When does the finite-range well r(1 − r²) first bind in four dimensions, ℓ = 0? Pointwise and averaged bounds

Take H = −∇² − g v(r) (ħ = 1, mass ½) in the continuum in four dimensions, with v(r) = r(1 − r²) for r < 1 and v = 0 beyond. Bound states with ℓ = 0 appear at g = g₁, g₂, …. Write the radial function at zero energy as f, and bound g₁ by iterating from f₀ = 1 − 2r/3. Compare the start 1 − r⁴/3, and the case of ℓ = 1.

Bounds are rounded outwards (lower ones down, upper ones up), and Temple's parameter ρ is rounded down. Errors and gaps come from the printed numbers.

Let h = Gf be the bounded solution of −h″ − 3h′/r = v f on r ≤ 1 with h′(1) = −2h(1), which joins on to the radial function 1/r² outside. G has a positive kernel and eigenvalues 1/gⱼ, so g₁ lies between the extremes of f/Gf for any positive f (Collatz–Wielandt). Put fₙ₊₁ = Gfₙ.

v f₀ = r − 2r²/3 − r³ + 2r⁴/3
f₁ = 7/180 − r³/15 + r⁴/36 + r⁵/35 − r⁶/72
f₀/f₁ has an interior minimum just above 20.17 at r ≈ 0.55, and has its maximum 1/(7/180) = 180/7 ≈ 25.714 at r = 0.
v f₁ = 7r/180 − 7r³/180 − r⁴/15 + r⁵/36 + 2r⁶/21 − r⁷/24 − r⁸/35 + r⁹/72
f₂ = 43/23100 − 7r³/2700 + r⁵/900 + r⁶/720 − r⁷/2268 − r⁸/840 + r⁹/2376 + r¹⁰/4200 − r¹¹/10296
f₁/f₂ has an interior minimum just above 20.775 at r ≈ 0.47, and has its maximum (37/2520)/(22681/32432400) = 12870/613 ≈ 20.995 at r = 1. Then f₃ is found in the same way, but not written out.

G is symmetric, so aᵢ₊ⱼ = ∫₀¹ r³ v fᵢ fⱼ dr depends only on i + j, and each aₖ/aₖ₊₁ is a Rayleigh quotient above g₁.
a₀ = 1/5 − 2/9 − 5/63 + 1/6 − 4/81 = 89/5670 ≈ 0.01569665
a₁ = 677/900900 ≈ 0.0007514708, a₀/a₁ = 127270/6093 ≈ 20.88790
a₂ ≈ 0.00003601582, a₁/a₂ ≈ 20.86502
a₃ ≈ 1.726308×10⁻⁶, a₂/a₃ ≈ 20.86292
a₄ ≈ 8.274626×10⁻⁸, a₃/a₄ ≈ 20.86267

Temple's inequality needs a number ρ ≤ g₂. Here Tr G = ∫₀¹ r v dr/2 = 1/15 ≈ 0.066667, so g₁ ≤ a₁/a₂ ≤ 20.87 gives g₂ ≥ 1/(1/15 − 1/20.87) ≥ 53.3. With ρ = 53.3, g₁ ≥ (ρaₖ₊₁ − aₖ)/(ρaₖ₊₂ − aₖ₊₁) if the numerator is positive, and k = 0 gives about 0.0243567/0.00116817. The row for fₙ gives the extremes of fₙ₋₁/fₙ, and then Temple's lower and Rayleigh's upper bound from the unrounded moments up to a₂ₙ, each pair with its relative gap.

iterate | least ratio | greatest | gap/g₁ | Temple | Rayleigh | gap/g₁
f₁ | 20.17 | 25.8 | 27% | 20.850 | 20.8651 | 0.072%
f₂ | 20.775 | 21.00 | 1.1% | 20.86251 | 20.862670 | 0.00077%
f₃ | 20.845 | 20.879 | 0.16% | 20.8626253 | 20.8626290 | 0.000018%

A validated node count gives 20.86262782 < g₁ < 20.86262783, and g₂ ≈ 121.7. Measured from the middle of that interval, the last step divided the least ratio's error by 5.0 and Rayleigh's by 36. Knowing g₂ ≥ 121 would raise Temple's bound at f₂ to 20.8626178, and cut its error from 0.00056% to 0.000048%.

Starting instead from f₀ = 1 − r⁴/3:
v f₀ = r − r³ − r⁵/3 + r⁷/3
f₁ = 58/945 − r³/15 + r⁵/35 + r⁷/189 − r⁹/297
f₀/f₁ has its minimum 1/(58/945) = 945/58 ≈ 16.293 at r = 0, and has its maximum (2/3)/(262/10395) = 3465/131 ≈ 26.450 at r = 1. Indeed f₀ − (945/58)f₁ = r³(2079 − 638r − 891r² − 165r⁴ + 105r⁶)/1914 ≥ 0.
v f₁ = 58r/945 − 58r³/945 − r⁴/15 + 2r⁶/21 − 22r⁸/945 − 2r¹⁰/231 + r¹²/297
f₂ = 3847/1247400 − 58r³/14175 + 58r⁵/33075 + r⁶/720 − r⁸/840 + 11r¹⁰/56700 + r¹²/19404 − r¹⁴/66528
f₁/f₂ has its minimum (58/945)/(3847/1247400) = 76560/3847 ≈ 19.901 at r = 0, and has its maximum (262/10395)/(41033/34927200) = 880320/41033 ≈ 21.454 at r = 1.
a₀ = 1/5 − 1/7 − 2/27 + 2/33 + 1/117 − 1/135 = 6056/135135 ≈ 0.04481444
a₁ = 331607/157172400 ≈ 0.002109830, a₀/a₁ = 91566720/4310891 ≈ 21.24079
a₂ ≈ 0.00010084186, a₁/a₂ ≈ 20.92216
So a₁/a₂ gives g₁ ≤ 20.923, an error of 0.29% instead of 0.012%, and f₁/f₂ lies between 19.90 and 21.46, a gap of 7.5% instead of 1.1%.

For ℓ = 1, the radial function is r f, −h″ − 5h′/r = v f with h′(1) = −4h(1), and aᵢ₊ⱼ = ∫₀¹ r⁵ v fᵢ fⱼ dr. From f₀ = 1 − 4r/5:
v f₀ = r − 4r²/5 − r³ + 4r⁴/5
f₁ = 1/60 − r³/21 + r⁴/40 + r⁵/45 − r⁶/75
f₀/f₁ has an interior minimum just above 46.8 at r ≈ 0.46, and has its maximum (1/5)/(37/12600) = 2520/37 ≈ 68.108 at r = 1.
v f₁ = r/60 − r³/60 − r⁴/21 + r⁵/40 + 22r⁶/315 − 23r⁷/600 − r⁸/45 + r⁹/75
f₂ = 137/415800 − r³/1260 + r⁵/2700 + r⁶/1260 − r⁷/3080 − 11r⁸/15120 + 23r⁹/70200 + r¹⁰/6300 − r¹¹/12375
f₁/f₂ has an interior minimum just above 50.4 at r ≈ 0.26, and has its maximum (37/12600)/(137/2574000) = 52910/959 ≈ 55.172 at r = 1.
a₀ = 1/7 − 1/5 − 1/25 + 4/25 − 16/275 = 9/1925 ≈ 0.004675325
a₁ = 589/6756750 ≈ 0.00008717209, a₀/a₁ = 31590/589 ≈ 53.63328
a₂ ≈ 1.64276964×10⁻⁶, a₁/a₂ = 23971122/451739 ≈ 53.06410
a₃ ≈ 3.10345433×10⁻⁸, a₂/a₃ ≈ 52.93359
a₄ ≈ 5.86666756×10⁻¹⁰, a₃/a₄ ≈ 52.89978
Tr G = 1/30 ≈ 0.033333 and g₁ ≤ a₁/a₂ ≤ 53.07 allow ρ = 69. Temple's quotient at f₂ is about (4.98614×10⁻⁷)/(9.44546×10⁻⁹), so the moments give 52.788 ≤ g₁ ≤ 52.900, while f₁/f₂ lies between 50.4 and 55.2. These gaps are 0.21% and 9.1% of the node count's g₁ ≈ 52.89.